Ground-state energy of a 13:1 mixture of point ions with Z = 1 and 26 in 3 dimensions

Classical point ions of the species P and Q, with charges Z = 1 and 26, fill space in the proportions 13:1. The pair energy is Z_i Z_j/r. A rigid background of charge density −1 neutralizes them, so a formula unit takes the volume 39. Bound E₀, the infimum of the energy per formula unit P₁₃Q over all periodic arrangements, with any cell.

Bounds are rounded outwards (lower ones down, upper ones up). Gaps and other differences come from the printed bounds.

Spread each charge over a ball of radius a. That can only lower the repulsions, and the smeared system's field energy is nonnegative. Undoing the self-energy and the change in the background's attraction leaves −3Z²/(5a) − 2πZa²/5 per particle (Onsager, Lieb and Narnhofer). With one radius for all, the best volume is ΣZ²/ΣZ = 689/39, so a = 1.616 and E₀ ≥ −383.9 (bounds use the unrounded a). It's better to let each cover just the background that it neutralizes, which gives −0.9Z²/a:
species | a | bound per particle | number
P | 0.62035 | −1.4508 | 13
Q | 1.8378 | −331.0506 | 1
The sum is E₀ ≥ −349.911.

Neutral crystals can coexist as thick slabs, and their energies add. The table gives Ewald energies per particle. It has the pure crystals and the best compounds tried (overall or for this composition), whose free parameters are tuned within a range.
formula | structure type | if unmixed | change | value, at most
P | bcc | – | – | −1.44423
Q | bcc | – | – | −329.55317
PQ | rock salt | −165.49870 | −0.42 | −165.92203
PQ | NiAs (c/a = 1.63) | −165.49870 | −0.42 | −165.92161
P₃Q | BiF₃ | −83.47147 | −0.048 | −83.51898
P₃Q | Cr₃Si | −83.47147 | −0.027 | −83.49874
P₁₃Q | NaZn₁₃ | −24.88058 | 0.17 | −24.70859
The lowest combination with the right composition is 12 P + PQ, with E ≤ −349.174. Here PQ is Fm-3m with a = 4.762, P at (0, 0, 0), Q at (1/2, 1/2, 1/2). This state is 0.737 above the better smearing bound. Overlaps account (from unrounded values) for 3.4% (P–P), under 0.1% (P–Q) and 22.7% (Q–Q), and field energy for the rest.

More generally, replace each pair energy by a smooth h_ij(r) that is no larger. If the matrix of Fourier transforms ĥ_ij(k) is positive semidefinite, the sum of h over all pairs and self-pairs is a sum of squares over k, so keeping k = 0 alone gives E₀ ≥ [Σ n_i n_j ∫(h_ij − v_ij)/39 − Σ n_i h_ii(0)]/2, where n = 13, 1 and v_ij is the true pair energy. A semidefinite program takes h_ij as a Gaussian-smoothed pair energy plus a polynomial in r² times a Gaussian, and interval arithmetic verifies it. Its dual is the relaxed optimum, a set of neighbour shells (uncertified, and counted only above 0.02 neighbours) that no crystal need have. The uniform balls aren't among these functions, which is why a low degree can do worse. The table has the nearest shell of each kind of pair. Gaps are relative to the size of the upper bound.
method | P around P | Q around P | Q around Q | lower bound | gap | seconds (per Gaussian width)
one radius | – | – | – | −383.9 | 9.9% | –
own radii | – | – | – | −349.911 | 0.21% | –
degree 3 | 15.9 at 1.18 | – | – | −354.63 | 1.6% | 0.5
degree 7 | 10.8 at 1.15 | 1.65 at 2.36 | 15.1 at 3.56 | −350.090 | 0.26% | 0.7
degree 15 | 6.47 at 1.13 | 3.03 at 2.32 | 6.63 at 3.51 | −349.771 | 0.17% | 1.4
degree 25 | 6.66 at 1.13 | 2.95 at 2.31 | 6.58 at 3.50 | −349.757 | 0.17% | 3.3
So −349.757 ≤ E₀ ≤ −349.174. For comparison, P has 8 P around P at 1.09; PQ has 12 P around P at 3.37, 6 Q around P at 2.38 and 12 Q around Q at 3.37.

Do the species mix? For one species with Z = 1 at density 1, the same method proves an energy ε of at least −1.4481065 per particle. By scaling, a fully separated state, whatever its crystals, has E ≥ Σ n Z^(5/3) ε ≥ −349.263, and the pure crystals above give E ≤ −348.328. No trial state here is below −349.263, so the bounds only show that mixing saves at most 1.429 per formula unit.